The three lowest ³D° levels of O⁶⁺, with the repulsion screened at κ = 0.3

Two electrons move in continuous space around a fixed nucleus of charge 8. In atomic units,
H = p₁²/2 + p₂²/2 − 8/r₁ − 8/r₂ + exp(−0.3r₁₂)/r₁₂.
The ³D° sector has L = 2, odd parity and antisymmetry in the positions of 1 and 2. It has no s orbitals, so its continuum starts at E∞ = −8, the 2p energy of O⁷⁺. Enclose its lowest levels E₁ ≤ E₂ ≤ E₃, relative to the binding energies Bₖ = E∞ − Eₖ, taking the bound on E₄ from a homotopy.

Bounds and the final ranges are rounded outwards (lower ends down, upper ends up), but Ritz values along the path to the nearest. Gaps, shortfalls and margins come from the printed numbers, unless stated otherwise.

The start. Dropping exp(−0.3r₁₂)/r₁₂ leaves the hydrogenic H(0), whose lowest ³D° levels are at least −11.556 (2p3d), −10.000 (2p4d), −9.280 (2p5d), −8.889 (2p6d), −8.654 (2p7d), −8.500 (2p8d), −8.396 (2p9d), −8.320 (2p10d), −8.265 (2p11d) and −8.223 (2p12d).

The homotopy. H(t) = H(0) + t × exp(−0.3r₁₂)/r₁₂ increases with t, so a lower bound on a level holds for all later t. Each step picks a t at which level j is still under the known bound ρ on level j + 1, and bounds level j by Temple's inequality, Eⱼ ≥ ⟨H⟩ − σ²/(ρ − ⟨H⟩), for a function of 170 terms with variance σ². It starts from H(0)'s level 5, and rounds each bound down:
t | known | ⟨H(t)⟩ | σ² | new
1 | E₅ ≥ −8.654 | −8.8183 | 2.09e-6 | E₄ ≥ −8.819
So the index falls from 5 to 4, and that level's Ritz value at t = 1 is −8.818.

The lowest Ritz values along the path, in the homotopy's space of 170 terms:
t | E₁ | E₂ | E₃ | E₄
0 | −11.556 | −10.000 | −9.280 | −8.889
0.25 | −11.410 | −9.934 | −9.247 | −8.871
0.5 | −11.270 | −9.871 | −9.215 | −8.853
0.75 | −11.135 | −9.810 | −9.184 | −8.835
1 | −11.005 | −9.751 | −9.153 | −8.818

Temple and Lehmann. Take the bound on E₄ as ρ = −8.819. No level lies between E₃ and ρ, so (H − E₃)(H + 8.819) ≥ 0. Any ψ with ⟨H⟩ < −8.819 and variance σ² then gives E₃ ≥ ⟨H⟩ − σ²/(−8.819 − ⟨H⟩). Temple's bound uses the third Rayleigh–Ritz function, and Lehmann's the function that maximizes the right-hand side, among
ψ = [Aw₂P(Ω) + Aw₁P(Ω − 2)] exp(−4r₁ − 1.8r₂) + Aw₂P(Ω − 2) exp(−6r₁ − 6r₂) − (1 ↔ 2),
where wⱼ = xⱼ + iyⱼ, A = w₁z₂ − z₁w₂, and each P(n) is any polynomial of degree n in r₁, r₂, r₁₂ (absent for n < 0). The table gives the Ritz upper bound, that function's variance, the two lower bounds, and the gap from Lehmann to Ritz.
Ω | terms | Ritz | σ² | Temple | Lehmann | gap/B₃ | seconds
1 | 4 | −4.4 | 27.9 | – | – | – | 0.05
2 | 12 | −8.986 | 0.598 | −12.6 | −9.76 | 0.67 | 0.2
3 | 28 | −9.142 | 0.0595 | −9.33 | −9.171 | 0.025 | 0.4
4 | 55 | −9.1529 | 0.00455 | −9.167 | −9.1541 | 0.0010 | 0.5
5 | 96 | −9.153383 | 1.62e-4 | −9.15387 | −9.153438 | 4.8e-5 | 1
6 | 154 | −9.1533941 | 5.26e-6 | −9.153410 | −9.1533975 | 2.9e-6 | 3
Up to Ω = 1 the Ritz value exceeds −8.819, so no lower bound is given. Interval arithmetic certifies −9.1533975 ≤ E₃ ≤ −9.1533941, and the upper bound gives the scale B₃ ≈ 1.153.

A certificate of 10 terms:
ψ = (1 + 0.164r₁₂ − 0.81r₂² − 0.124r₂r₁₂ + 0.234r₂³ + 0.0101r₂r₁₂²) Aw₂ exp(−4r₁ − 1.8r₂) + (0.105 − 0.0397r₂) Aw₁ exp(−4r₁ − 1.8r₂) + (2.41r₂ + 2.3r₁) Aw₂ exp(−6r₁ − 6r₂) − (1 ↔ 2)
has ⟨H⟩ ≈ −9.1365 and σ² ≈ 0.0133. Subtracting 0.0133/0.3175 gives E₃ ≥ −9.179, which is 0.022 B₃ short of the upper bound. Refitting without each term in turn, with unrounded coefficients, multiplies the shortfall by 18, 2.1, 22, 1.7, 24, 1.4, 1.6, 1.3, 1.8, 1.6.

Uncertified moments of three trial functions for E₃, where a cusp is the mean logarithmic slope of ψ/A at contact:
function | Ritz, Ω = 2 | Lehmann, Ω = 2 (mostly level 2) | Ritz, Ω = 6
⟨r₁⟩ = ⟨r₂⟩ | 1.924 | 1.868 | 2.664
⟨r₁₂⟩ | 3.296 | 3.181 | 4.753
⟨1/r₁₂⟩ | 0.4807 | 0.3938 | 0.2836
cusp in r₁ (Kato's value: −4) | −3.897 | −4.006 | −4.000

Level 2. The lower bound on E₃, rounded down, now serves as ρ = −9.154, with
ψ = [Aw₂P(Ω) + Aw₁P(Ω − 2)] exp(−4r₁ − 2.3r₂) + Aw₂P(Ω − 2) exp(−6r₁ − 6r₂) − (1 ↔ 2).
Ω | terms | Ritz | σ² | Temple | Lehmann | gap/B₂ | seconds
1 | 4 | −9.49 | 0.627 | −11.4 | −11.1 | 0.92 | 0.06
2 | 12 | −9.732 | 0.0985 | −9.91 | −9.778 | 0.026 | 0.2
3 | 28 | −9.7499 | 0.00792 | −9.764 | −9.7516 | 9.7e-4 | 0.4
4 | 55 | −9.7506789 | 3.47e-4 | −9.75127 | −9.750767 | 5.0e-5 | 0.8
5 | 96 | −9.7506990 | 1.15e-5 | −9.750719 | −9.7507053 | 3.6e-6 | 2
6 | 154 | −9.750699465 | 4.95e-7 | −9.75070030 | −9.75069994 | 2.7e-7 | 3
At Ω = 2, by the unrounded values, Lehmann gives up about 0.012 in ⟨H⟩ to cut σ² from 0.0985 to 0.0317. So −9.75069994 ≤ E₂ ≤ −9.750699465, and the upper bound gives the scale B₂ ≈ 1.751.

A certificate of 9 terms:
ψ = (1 − 0.3r₂ + 0.079r₁₂ − 0.11r₁r₂ + 0.11r₁r₁₂ − 0.02r₁₂² − 0.13r₂³ + 0.06r₁r₂² − 0.059r₁r₂r₁₂) Aw₂ exp(−4r₁ − 2.3r₂) − (1 ↔ 2)
has ⟨H⟩ ≈ −9.74629 and σ² ≈ 0.00562. Subtracting 0.00562/0.59229 gives E₂ ≥ −9.7558, which is 0.0029 B₂ short of the upper bound. Refitted without each term in turn, the shortfall grows by factors of 60, 5.9, 2.1, 2.0, 2.1, 1.7, 150, 1.7, 1.8.

Where the slack in E₂ is. By quadrature, each range of the larger distance holds these shares of the Ritz function's probability and variance:
max(r₁, r₂) | probability at Ω = 5 | σ² at Ω = 2 | σ² at Ω = 5
below 0.2 | < 0.1% | 2.9% | 15.6%
0.2 to 0.9 | 5.7% | 63.2% | 46.0%
0.9 to 3 | 45.0% | 26.1% | 27.8%
3 to 7 | 49.3% | 7.8% | 9.5%
above 7 | < 0.1% | < 0.1% | 1.1%

Level 1. The lower bound on E₂, rounded down, now serves as ρ = −9.76, with
ψ = [Aw₂P(Ω) + Aw₁P(Ω − 2)] exp(−4r₁ − 3r₂) + Aw₂P(Ω − 2) exp(−6r₁ − 6r₂) − (1 ↔ 2).
Ω | terms | Ritz | σ² | Temple | Lehmann | gap/B₁ | seconds
0 | 1 | −10.82 | 0.665 | −11.45 | −11.45 | 0.21 | 0.03
1 | 4 | −10.992 | 0.0770 | −11.055 | −11.022 | 0.010 | 0.06
2 | 12 | −11.00448 | 0.00417 | −11.0079 | −11.00535 | 2.9e-4 | 0.2
3 | 28 | −11.004818 | 2.30e-4 | −11.00501 | −11.004896 | 2.6e-5 | 0.5
4 | 55 | −11.0048267 | 1.68e-5 | −11.004841 | −11.0048367 | 3.3e-6 | 1
5 | 96 | −11.0048270 | 2.15e-6 | −11.0048288 | −11.0048283 | 4.3e-7 | 2
So −11.0048283 ≤ E₁ ≤ −11.0048270, and the upper bound gives the scale B₁ ≈ 3.005.

A certificate of 8 terms:
ψ = (1 + 0.326r₂ + 0.201r₁₂ + 0.306r₂² − 0.107r₁r₂ + 0.115r₁r₁₂ − 0.0405r₁₂²) Aw₂ exp(−4r₁ − 3r₂) + (−0.0257r₁₂) Aw₁ exp(−4r₁ − 3r₂) − (1 ↔ 2)
has ⟨H⟩ ≈ −11.002659 and σ² ≈ 0.003433. Subtracting 0.003433/1.242659 gives E₁ ≥ −11.00543, which is 2.0e-4 B₁ short of the upper bound. Refitted without each term in turn, the shortfall grows by factors of 400, 8.9, 13, 20, 3.8, 3.5, 3.7, 1.4.

What mattered for E₁. With the space at Ω = 4 restricted in one way at a time, the unrounded bounds lie this far from the unrounded Ritz value at Ω = 5, in units of B₁:
restriction | terms | Ritz above | Lehmann below
full space | 55 | 8.9e-8 | 3.2e-6
without exp(−6r₁ − 6r₂) | 45 | 1.9e-7 | 5.2e-6
no r₁₂ in P | 27 | 0.0011 | 0.0075
even powers of r₁₂ in P | 36 | 8.6e-5 | 0.0023
P linear in r₁₂ | 43 | 1.5e-5 | 3.2e-4
P quadratic in r₁₂ | 51 | 4.3e-7 | 1.5e-5
only the factor Aw₂ | 45 | 1.4e-7 | 4.0e-6

What the starting level buys:
start at t = 0 | steps in t | E₄ ≥ | margin over E₃'s upper bound, in B₃
E₄ ≥ −8.889 | none | −8.889 | 0.23
E₅ ≥ −8.654 | 1 | −8.819 | 0.29
E₆ ≥ −8.5 | 1, 1 | −8.819 | 0.29
E₇ ≥ −8.396 | 1, 1, 1 | −8.819 | 0.29
E₈ ≥ −8.32 | 1, 1, 1, 1 | −8.819 | 0.29
E₉ ≥ −8.265 | 1, 1, 1, 1, 1 | −8.819 | 0.29
E₁₀ ≥ −8.223 | 1, 1, 1, 1, 1, 1 | −8.819 | 0.29

What follows. One unit of energy is about 27.211 eV, and the approximate values come from the lower ends. The last 2 columns show how far each lower bound falls short of the best upper one, divided by that level's scale.
k | Bₖ | ≈ Bₖ in eV | H(0) | Lehmann
1 | 3.0048270 to 3.0048283 | 81.8 | 0.18 | 4.3e-7
2 | 1.750699465 to 1.750699940 | 47.6 | 0.14 | 2.7e-7
3 | 1.1533941 to 1.1533975 | 31.4 | 0.11 | 2.9e-6
The fourth ³D° level is bound by at most 0.82.